Building a superpotential for a harmonic trap with a Gaussian dimple in two dimensions, one function at a time

In the continuum in two dimensions, H = −½∇² + V(r) (ħ = 1, unit mass), with V(r) = r²/2 − e^(−2r²). Bound the lowest level E with m = 0 and with |m| = 2 by factorizing H. Errors are relative to the kinetic energy.

Bounds are rounded outwards (lower ones down, upper ones up). Errors come from the printed numbers, unless stated otherwise.

For m = 0 and any φ(r), let A = d/dr − 1/(2r) + φ. On reduced radial functions H = ½A†A + L, where L = V + ½(φ′ + φ/r − φ²), so E ≥ inf L (Barta), as A†A ≥ 0. If the solution of Au = 0 has a finite norm and energy, it gives the upper bound ⟨L⟩. Maximizing inf L is a convex problem. Of 33 candidate terms, each step adds the one that does best and can be rounded and proved in interval arithmetic, with near ties going to the shorter formula. A few of the others, picked by rank, are compared with it, using unrounded and uncertified optima. The tables give each step's bounds, L at a few radii, and the time to round and prove the lower bound. Errors are measured from the middle of the node count's interval.

1. Alone, r/(4 + r²) leaves an error of 12%. Using r/√(1 + r²) instead would make it 1.2 times as large, and using r e^(−0.5r) instead would make it 1.3 times as large. With φ = 6.24r/(4 + r²), L = 0.5r² + 6.24/(4 + r²) − 25.7088r²/(4 + r²)² − e^(−2r²) ≥ 0.559, tightest at r ≈ 0 and 1.2. Here u = √r (4 + r²)^(−3.12).
2. Adding r e^(−4r²) removes 37% of the error. That gain would be 84% as large with r/√(0.25 + r²), 57% with a constant and under 1% with 1/r. With φ = 6.04r/(4 + r²) + 0.1r e^(−4r²), L = 0.5r² + 6.04/(4 + r²) − 24.2808r²/(4 + r²)² − e^(−2r²) + 0.1e^(−4r²) − 0.4r²e^(−4r²) − 0.604r²e^(−4r²)/(4 + r²) − 0.005r²e^(−8r²) ≥ 0.587, tightest at r ≈ 0.40 and 1.1. Here u = √r (4 + r²)^(−3.02) exp(0.0125e^(−4r²)).
3. Adding r e^(−0.25r²) removes 70% of the error. That gain would be 40% as large with r, under 1% with √(2 + r) and under 1% with a constant. With φ = 15r/(4 + r²) + 0.1r e^(−4r²) − 2.199r e^(−0.25r²), φ′ = −15(2 + r)(r − 2)/(4 + r²)² + 0.1(1 − 8r²)e^(−4r²) + 1.0995(r² − 2)e^(−0.25r²) and L ≥ 0.62, tightest at r ≈ 0.43 and 1.4.
4. Adding r/√(1 + r²) removes 80% of the error. That gain would be 97% as large with r/(1 + r²). With φ = 13.1r/(4 + r²) + 0.01r e^(−4r²) − 2.33r e^(−0.25r²) + 0.681r/√(1 + r²), φ′ = −13.1(2 + r)(r − 2)/(4 + r²)² + 0.01(1 − 8r²)e^(−4r²) + 1.165(r² − 2)e^(−0.25r²) + 0.681/(1 + r²)^(3/2) and L ≥ 0.6314, tightest at r ≈ 0.40 and 1.1.
5. Adding r removes 91% of the error. That gain would be 99% as large with r/√(4 + r²). With φ = −r/(4 + r²) − 0.0404r e^(−4r²) − 0.5r e^(−0.25r²) + 1.8597r/√(1 + r²) + 0.56468r, φ′ = (2 + r)(r − 2)/(4 + r²)² + 0.0404(8r² − 1)e^(−4r²) + 0.25(r² − 2)e^(−0.25r²) + 1.8597/(1 + r²)^(3/2) + 0.56468 and L ≥ 0.63398, tightest at r ≈ 0, 0.62 and 1.3.

A validated node count gives 0.634244745 < E < 0.634244747, with a kinetic energy near 0.633.
step | lower | error | upper | error | L(0.06) | L(0.34) | L(0.72) | L(1.2) | L(2) | time
1 | 0.559 | 12% | 0.658 | 3.8% | 0.562 | 0.605 | 0.633 | 0.560 | 1.173 | 10 ms
2 | 0.587 | 7.5% | 0.666 | 5.0% | 0.609 | 0.589 | 0.603 | 0.591 | 1.237 | 20 ms
3 | 0.62 | 2.3% | 0.634319 | 0.012% | 0.649 | 0.623 | 0.640 | 0.630 | 0.664 | 30 ms
4 | 0.6314 | 0.45% | 0.634258 | 0.0021% | 0.6357 | 0.6318 | 0.6340 | 0.6323 | 0.6472 | 70 ms
5 | 0.63398 | 0.042% | 0.63424525 | 0.000080% | 0.63399 | 0.63415 | 0.63405 | 0.63403 | 0.63588 | 0.1 s

Refitting without one term multiplies the final unrounded error by 1.2 (r/(4 + r²)), 7.7 (r e^(−4r²)), 2.7 (r e^(−0.25r²)), 16 (r/√(1 + r²)) and 10 (r). At step 4 the dual optimum (uncertified), the lowest-energy distribution that these terms can't rule out, puts probabilities 0.489, 0.488 and 0.023 at r ≈ 0.407, 1.10 and 2.33. Its ⟨r⟩ ≈ 0.789 and ⟨V⟩ ≈ 0.00368 compare with the true 0.784 and 0.00165.

For |m| = 2, L = V + ½(φ′ + 5φ/r − φ²).

1. Alone, r e^(−0.2r) leaves an error of 9.2%. Using r/√(4 + r²) instead would make it 1.3 times as large, and using √r instead would make it 1.6 times as large. With φ = 1.4r e^(−0.2r), L = 0.5r² + 4.2e^(−0.2r) − 0.14r e^(−0.2r) − 0.98r²e^(−0.4r) − e^(−2r²) ≥ 2.82, tightest at r ≈ 1.7.
2. Adding r/√(4 + r²) removes 85% of the error. That gain would be 53% as large with r e^(−0.25r²). With φ = 5.8r e^(−0.2r) − 8.16r/√(4 + r²), L = 0.5r² + 17.4e^(−0.2r) − 0.58r e^(−0.2r) − 24.48/√(4 + r²) − 16.82r²e^(−0.4r) + 47.328r²e^(−0.2r)/√(4 + r²) − 33.2928r²/(4 + r²) + 4.08r²/(4 + r²)^(3/2) − e^(−2r²) ≥ 2.94, tightest at r ≈ 2.0.
3. Adding r e^(−0.04r²) removes 38% of the error. That gain would be 73% as large with r/√(1 + r²). With φ = 7.5r e^(−0.2r) − 10.1r/√(4 + r²) − 0.525r e^(−0.04r²), φ′ = 1.5(5 − r)e^(−0.2r) − 40.4/(4 + r²)^(3/2) + 0.021(2r² − 25)e^(−0.04r²) and L ≥ 2.948, tightest at r ≈ 1.2 and 2.1.

A validated node count gives 2.9611 < E < 2.9612, with a kinetic energy near 1.54.
step | lower | error | upper | error | L(0.6) | L(1.1) | L(1.6) | L(2.2) | L(3) | time
1 | 2.82 | 9.2% | u ∉ L² | – | 3.07 | 3.00 | 2.84 | 2.96 | 3.92 | 10 ms
2 | 2.94 | 1.4% | u ∉ L² | – | 2.979 | 2.953 | 2.952 | 2.946 | 3.280 | 30 ms
3 | 2.948 | 0.85% | u ∉ L² | – | 3.090 | 2.950 | 2.952 | 2.950 | 3.163 | 50 ms

At step 3 the dual optimum (uncertified), the lowest-energy distribution that these terms can't rule out, puts probabilities 0.5005 and 0.4995 at r ≈ 1.178 and 2.108. Its ⟨r⟩ ≈ 1.64 and ⟨V⟩ ≈ 1.43 compare with the true 1.64 and 1.42.